Boundary terms in a cluster bound for the Hubbard model on a chain with triangles, four-rings, pentagons and four sites per cell at n = 1/4

Spin-½ electrons move on an infinite one-dimensional lattice with sites A, B, C and D in each cell. Each cell's bonds, with the far end's cell offset in brackets, are of five types:
  α: A–B, A–D
  β: A–C
  γ: B–C, C–D
  δ: B–D(1)
  ζ: C–B(1), D–C(1)
Coordination numbers are 3 for A, 4 for B and D, and 5 for C.

  H = −Σ_bonds t T_ij + Σ_sites U d_i,

with T_ij = Σ_σ (c†_iσ c_jσ + h.c.), n_i = n_i↑ + n_i↓ and d_i = n_i↑ n_i↓. Here t = 1 and U = 1. There are n = 1/4 electrons per site, or 1 per cell, and e is the ground-state energy per site.

Take the cluster B0 A1 B1 C1 D1 C2, with sites numbered 1 to 6 in that order. Sites are named by position, so B1 is site B of cell 1. Which equalities between the means of equivalent operators raise its lower bound on e most, starting from equal weights?

Bounds are rounded outwards (lower ones down, upper ones up). Gaps and percentages come from the printed numbers.

Averaging a ground state over the lattice's symmetries keeps its energy and gives equivalent terms equal means. The equivalent sites are B ~ D. So if a cluster operator h has the same total coefficient, for each type of term, as one cell of H − μ Σ n_i, then 4e − μ = ⟨h⟩, which is at least the lowest level λ of h over all sectors of particle number and Sᶻ. Each bound has its own best μ, and a cluster's means refer to a mixture of the lowest states of h with the right density. The cluster has the bonds α 23 25, β 24, γ 34 45, δ 15, ζ 56. Equal weights give
  h = −(T_15 + T_23 + T_24 + T_25 + T_34 + T_45) − 2 T_56 + d_2 + (2/3)(d_1 + d_3 + d_5) + 0.5(d_4 + d_6) − μ[n_2 + (2/3)(n_1 + n_3 + n_5) + 0.5(n_4 + n_6)],
and e ≥ −1.1750 at μ ≈ −4.56. The largest sector has 400 states. Some of the means that should agree are (uncertified)
  d_1 0.001, d_3 0.002, d_5 0.072;
  T_23 0.222, T_25 0.546;
  T_34 0.370, T_45 0.909;
  n_1 0.061, n_3 0.096, n_5 0.579;
  n_4 0.358, n_6 0.402.

Upper bounds come from trial states. Uncorrelated sites, filled at random so as to minimize just the on-site terms, have energy 0. A Hartree–Fock state with no appreciable local spins and about equal densities on equivalent sites gives e ≤ −0.8642. Matrix-product states of bond dimension 16, 40 and 100 give e ≤ −0.8602, −0.8648 and −0.8656. A gap is the distance from a lower bound to −0.8656, relative to the energy 0.8656 gained over the uncorrelated sites.

If operators F and G are equivalent in the lattice, a multiple of F − G may be added to h, and the best one forces ⟨F⟩ = ⟨G⟩. We write X_ij = Σ_σ (c†_iσ c_jσ + h.c.) n_i,−σ and Y_ij = Σ_σ (c†_iσ c_jσ + h.c.)(n_i,−σ − n_j,−σ)². For the five types of operator whose means disagree most, among simple ones on up to three orbitals, imposing just the most violated relation gives
  T_45 − T_34, with mean 0.539: e ≥ −1.1045;
  n_5 − n_1, with mean 0.518: e ≥ −1.0361;
  T_25 − T_23, with mean 0.324: e ≥ −1.1047;
  Y_45 − Y_34, with mean 0.322: e ≥ −1.1330;
  X_54 − X_34, with mean 0.232: e ≥ −1.1296.
Each step below makes such trials and keeps the best, reoptimizing all coefficients. An arrow is a translation, and ~ another symmetry.
step | F | G | their sites | ⟨F⟩, ⟨G⟩ before | both after | lower bound | its rise as a share of the starting gap
1 | n_5 | n_1 | D1 ~ B0 | 0.579, 0.061 | 0.328 | −1.0361 | 45%
2 | T_14 | T_36 | B0 C1 → B1 C2 | 0.697, 0.389 | 0.547 | −1.0164 | 6.4%
3 | n_1 | n_3 | B0 → B1 | 0.293, 0.198 | 0.253 | −1.0120 | 1.4%
4 | X_51 | X_15 | D1 B0 ~ B0 D1 | 0.056, 0.032 | 0.056 | −1.0111 | 0.3%
5 | Y_45 | Y_34 | C1 D1 ~ B1 C1 | 0.146, 0.132 | 0.144 | −1.0109 | 0.1%
6 | n_1 n_4 | n_3 n_6 | B0 C1 → B1 C2 | 0.048, 0.041 | 0.043 | −1.0108 | 0.03%

Steps 2, 4, 5 and 6 bring in operators that h did not contain. Rounded to three decimals, the final certificate, at μ = −3.946, adds to h
  2.413(n_5 − n_1) + 0.373(T_14 − T_36) + 0.293(n_1 − n_3) + 0.232(X_51 − X_15) + 0.082(Y_45 − Y_34) + 0.118(n_1 n_4 − n_3 n_6).
With 0, 1, 2, … electrons the lowest levels are about 0.00, −0.097, −0.097, 0.24, 0.88, 2.61, 4.54, 7.87, 11.41, 16.05, 21.23, 28.27, 35.57. The proved minimum gives e ≥ [−0.0972 − 3.946]/4 = −1.0108.

Optimizing the weights of H's terms imposes 8 relations and gives −1.0108. Whole families, with S_i the spin at i, P_ij = c†_i↑ c†_i↓ c_j↓ c_j↑ + h.c., S_ij = ½ c†_i σ c_j + h.c. (σ being the Pauli matrices) and R_kij = c†_k↑ c†_k↓ (c_i↓ c_j↑ + c_j↓ c_i↑) + h.c., add next to nothing to that. The trials were of T_ij, n_i n_j, S_i·S_j, P_ij, X_ij, Y_ij, n_i d_j, d_i d_j, n_k T_ij, S_k·S_ij, R_kij, d_k T_ij, n_k n_i n_j, n_k S_i·S_j and d_k S_i·S_j, alone and in combination.

The gap 0.1452 of the best bound splits among the terms of H by the difference of their uncertified means:
term | coefficient per site | mean in the bound | in the best trial state | part of the gap
T_ij on α bonds | −0.5 | 0.396 | 0.425 | −0.015
T_ij on β bonds | −0.25 | 0.457 | 0.518 | −0.015
T_ij on γ bonds | −0.5 | 0.585 | 0.555 | 0.015
T_ij on δ bonds | −0.25 | 0.506 | 0.274 | 0.058
T_ij on ζ bonds | −0.5 | 0.585 | 0.382 | 0.102
Three smaller terms, not listed, make up 0.0003.

Result: −1.0108 ≤ e ≤ −0.8656, a gap of 17%. The lower bound comes from step 6, as worked above.